Glauber dynamics of the Ising ferromagnet in a field on the honeycomb lattice with a site on every edge

Every site of the honeycomb lattice with a site on every edge (each corner site has 3 neighbours; each edge site has 2 neighbours) has a spin + or −. A configuration's weight has a factor 5/2 per bond with equal spins and 5 per +. At rate 1 each site is redrawn given the rest. Bound the generator's least nonzero decay rate Δ, for all large periodic systems whose sides are multiples of 6 cells.

All bounds and ranges are rounded outwards (lower limits down, upper ones up). The percentage width comes from the printed bounds.

Dobrushin's bound. A one-site difference between two coupled copies heals at rate 1. It spreads to a neighbour no faster than its influence, the total variation by which it changes that neighbour's law. So Δ ≥ 1 − Σ influence. Throughout, outside neighbours are treated as independent, even if shared or adjacent, which only adds cases. A site's law, as one neighbour (the partner) changes, with one row for each value of its odds:
other neighbours | odds +:− without the partner | P(+) if the partner is +, − | influence
corner site:
++ | 125:4 | 625/633, 25/27 | 350/5697
+− | 5:1 | 25/27, 2/3 | 7/27
−− | 4:5 | 2/3, 8/33 | 14/33
edge site:
+ | 25:2 | 125/129, 5/6 | 35/258
− | 2:1 | 5/6, 4/9 | 7/18
Here weighting corner and edge sites 34:29 multiplies each term by the neighbour's weight over the site's, and 1 − max((87/34)·7/18, (68/29)·14/33) gives Δ ≥ 1/204.

Pairs. Minus the generator is a sum H of projectors hₓ = 1 − (conditional average over site x), which commute unless adjacent, so H² ≥ H + Σ{h,h′} over bonds. Also {h,h′} ≥ −c(th + h′/t) for any t > 0, with c the two sites' maximal correlation given the rest. The largest distinct values:
their odds without each other | joint weights | c²
125:4, 25:2 | [[3125,100], [40,8]] | 0.00833
125:4, 2:1 | [[625,125], [8,10]] | 5250²/(750·18·633·135) = 0.0239
5:1, 25:2 | [[125,4], [10,2]] | 210²/(129·12·135·6) = 0.0352
5:1, 2:1 | [[50,10], [4,5]] | 210²/(60·9·54·15) = 49/486
4:5, 25:2 | [[250,8], [125,25]] | 5250²/(258·150·375·33) = 0.0576
4:5, 2:1 | [[40,8], [20,25]] | 840²/(48·45·60·33) = 49/297
So c ≤ 0.4062. Then weighting corner and edge sites 49:40 multiplies each term by the neighbour's weight over the site's, and 1 − max((120/49)·0.4062, (49/20)·0.4062) gives Δ ≥ 0.00481.

The coefficient of h may depend on the other sites, which h leaves alone. An exact check shows {h,h′} + ah + a′h′ ≥ 0 with these a, listed by the site's odds without its partner, for partner +, −:
corner site: 125:4 → 0.21, −0.08; 5:1 → 0.36, 0.06; 4:5 → 0.53, 0.21
edge site: 25:2 → 0.32, 0.06; 2:1 → 0.58, 0.32
Over its bonds, a site's a add up to 3·0.21 = 0.63 amid +++ (corner); −0.08 + 2·0.36 = 0.64 amid ++− (corner); 2·0.06 + 0.53 = 0.65 amid +−− (corner); 3·0.21 = 0.63 amid −−− (corner); 2·0.32 = 0.64 amid ++ (edge); 0.06 + 0.58 = 0.64 amid +− (edge); 2·0.32 = 0.64 amid −− (edge). The largest possible sum is 0.65, so Δ ≥ 0.35.

Clusters. A semidefinite program shares the products in H² among the bonds and the connected sets of k sites, so that each set's Σb{h,h′} + Σah is ≥ 0 for every boundary. Then Δ ≥ 1 − Σa, summed over the sets that contain a site.
k | shapes | boundary cases | Δ ≥ (each a constant) | Δ ≥ (each a depends on the neighbours) | unknowns in the latter | seconds
2 | 1 | 6 | 0.00506 | 0.370 | 10 | 0.01
3 | 2 | 18 | 0.195 | 0.554 | 33 | 0.03
4 | 2 | 22 | 0.360 | 0.666 | 48 | 0.09
5 | 3 | 37 | 0.467 | 0.711 | 80 | 0.8
Without the positive products of non-neighbours, k = 5 gives 0.416.

Upper bound. Δ ≤ ⟨H²⟩/⟨H⟩ for any test function. Take Σεₓuₓ, with u = 1, −1 on +, − and ε of one sign, of size 3:2 on corner and edge sites. With dₓ = hₓuₓ, the ratio is 1 + 2Σ_bonds Re(ε*ε′)⟨dd′⟩/Σ_sites |ε|²⟨d²⟩. Each average lies between its extremes over all boundary conditions of a surrounding patch:
patch | ⟨d²⟩ corner | ⟨d²⟩ edge | ⟨dd′⟩ | Δ ≤
5 sites (0.01 s) | 0.074 to 0.184 | 0.135 to 0.31 | −0.0458 to −0.0105 | 0.893
10 sites (0.01 s) | 0.0761 to 0.0968 | 0.137 to 0.151 | −0.0159 to −0.0109 | 0.780
14 sites (0.02 s) | 0.0764 to 0.0796 | 0.137 to 0.143 | −0.0122 to −0.0109 | 0.751
20 sites (0.4 s) | 0.0765 to 0.0775 | 0.1379 to 0.1386 | −0.0113 to −0.0109 | 0.744
Per cell, the last is 1 + (−72·0.0109)/(18·0.0775 + 12·0.1386). So 0.711 ≤ Δ ≤ 0.744, a width of 4.4% of the upper bound.